⁶⁶As in the p3/2–f5/2–p1/2 shell model with a surface delta force

⁶⁶As is modelled as five protons and five neutrons outside an inert ⁵⁶Ni core, in the finite basis of the orbits 1p3/2, 0f5/2 and 1p1/2 at ε = 0, 0.8 and 1.1 MeV. They interact only through the surface delta force −4πA δ(Ω₁₂), with all radial integrals set to 1 and A = 0.4 MeV for pairs of isospin 0 and 0.25 MeV for isospin 1. Bound the ground-state energy E, the lowest of 69,784 levels.

Bounds are rounded outwards (lower ones down, upper ones up). Gaps come from the printed numbers, and each set of other percentages is rounded to sum to 100%, counting any unlisted rest.

Diagonal elements of the interaction V, in MeV:
p3/2–p3/2, J = 0…3: −0.50, −0.48, −0.10, −0.48
p3/2–f5/2, J = 1…4: −1.44, −0.57, −0.30, −0.57 (T = 0) and 0, −0.09, 0, −0.29 (T = 1)
p3/2–p1/2, J = 1, 2: −0.80, −0.48 (T = 0) and 0, −0.20 (T = 1)
f5/2–f5/2, J = 0…5: −0.75, −0.65, −0.17, −0.37, −0.07, −0.57
f5/2–p1/2, J = 2, 3: −0.32, −0.80 (T = 0) and −0.30, 0 (T = 1)
p1/2–p1/2, J = 0, 1: −0.25, −0.40
Between J = 0 pairs in p3/2, f5/2, p1/2, V ≈ [−0.50, −0.61, −0.35; −0.61, −0.75, −0.43; −0.35, −0.43, −0.25].

Average over all determinants of protons (p3/2)⁴ (f5/2)¹, neutrons (p3/2)⁴ (f5/2)¹. Pair counts times means of the unrounded V, isospin 0 then 1, are 10·(−0.480) + 18·(−0.167) for p3/2–p3/2, 4·(−0.600) + 12·(−0.125) for p3/2–f5/2 and (7/12)·(−0.514) + (5/12)·(−0.150) for f5/2–f5/2. With Σε = 1.6, this centroid gives E ≤ −10.46.

H is the sum over 45 pairs of V + (ε₁ + ε₂)/9, whose lowest eigenvalues, with their (J, T), are at least −2.273 (1, 0), −1.377 (0, 1), −1.281 (1, 0) and −1.244 (2, 0). So E ≥ 45·(−2.273) ≥ −102.29. By Yang's bound one pair state holds at most 10·16/(2·24) = 10/3 pairs, so filling the multiplets gives E ≥ 10·(−2.273) + 10·(−1.377) + 10·(−1.281) + 15·(−1.244) ≥ −67.97.

Minimizing ⟨H⟩ over two-body density matrices that obey necessary conditions gives a lower bound. Coupled to good angular momentum, the matrix has 63 entries. D, Q and G require ⟨O†O⟩ ≥ 0 for O = aa, a†a† and a†a, and T1 and T2 require ⟨O†O + OO†⟩ ≥ 0 for a†a†a† and a†a†a, in blocks labelled by the rank and isospin of O. Where a row's optimum clearly violates a block not yet imposed, one is named.
conditions | blocks, largest size | E ≥ | gap | violated eigenvalue | time
D | 10, 5 | −102.26 | 1525% | G(0, 1): −3.4 | 20 ms
DQ | 20, 5 | −102.26 | 1525% | G(0, 1): −3.4 | 40 ms
DG | 22, 8 | −20.37 | 75% | T2(5/2, 1/2): −0.23 | 80 ms
DQG | 32, 8 | −20.37 | 75% | T2(5/2, 1/2): −0.23 | 0.1 s
+T1 | 45, 22 | −20.08 | 70% | T2(5/2, 1/2): −0.17 | 0.2 s
+T2 | 60, 66 | −17.84 | 31% | – | 1 s
From above, Hartree–Fock (0.2 s) gives −13.95 and diagonalization (69,784 states, 7 s) gives −16.11. So −17.84 ≤ E ≤ −16.11 MeV, with the lower bound from the +T2 row, whose own certificate isn't printed. Gaps to that upper bound are shares of 5.65 MeV, the trial state's gain below the centroid.

In the trial state, the DQG certificate's squares make up its gap of 4.26 MeV (G 80%, D 20%). Of its 12 G blocks, these matter most. Listed, from unrounded values, are the lowest eigenvalue at the DQ optimum, the MeV lost if the block is dropped, its squares' value in the trial state, and the main transitions in its leading square.
block | eigenvalue | loss | value | transitions
(0, 1) | −3.40 | 7.2 | 0.02 | 57% f5/2→f5/2, 38% p3/2→p3/2, 5% p1/2→p1/2
(2, 1) | −3.39 | 3.9 | 0.70 | 26% p1/2→p3/2, 25% f5/2→p1/2, 23% f5/2→p3/2
(1, 0) | −3.40 | 3.1 | 0.39 | 52% f5/2→f5/2, 37% p3/2→p3/2, 6% f5/2→p3/2
(1, 1) | −0.90 | 2.7 | 1.10 | 29% f5/2→p3/2, 25% p3/2→f5/2, 23% f5/2→f5/2
(3, 1) | −0.94 | 0.74 | 0.79 | 35% p1/2→f5/2, 26% f5/2→p1/2, 24% f5/2→f5/2
(3, 0) | −3.39 | 0.71 | 0.26 | 36% f5/2→f5/2, 27% f5/2→p3/2, 21% p3/2→f5/2
(2, 0) | −3.21 | 0.14 | 0.11 | 31% p1/2→f5/2, 27% f5/2→p1/2, 24% p1/2→p3/2

The orbits' occupations (uncertified), and the number of pairs in the fullest J = 0 isotriplet, with I the total spin:
optimum | p3/2 | f5/2 | p1/2 | pairs | ⟨I²⟩
DQ | 3.50 | 4.99 | 1.51 | <0.001 | −373.2
DQG | 3.56 | 5.00 | 1.44 | 1.33 | 0.0
+T1 | 3.83 | 5.00 | 1.17 | 1.31 | 0.04
+T2 | 4.70 | 4.18 | 1.11 | 1.71 | 0.8
Hartree–Fock | 4.45 | 4.33 | 1.22 | 1.17 | 26.5
diagonalization | 4.14 | 4.66 | 1.20 | 1.34 | 2.0

With ⟨H⟩ ≤ −16.11 added, the last rung proves that the lowest state has, on average, 2.39 to 6.79 nucleons in p3/2, 2.07 to 6.50 in f5/2 and 0.08 to 2.97 in p1/2. So p3/2 holds at least 1.21 fewer than the 8 of simple filling.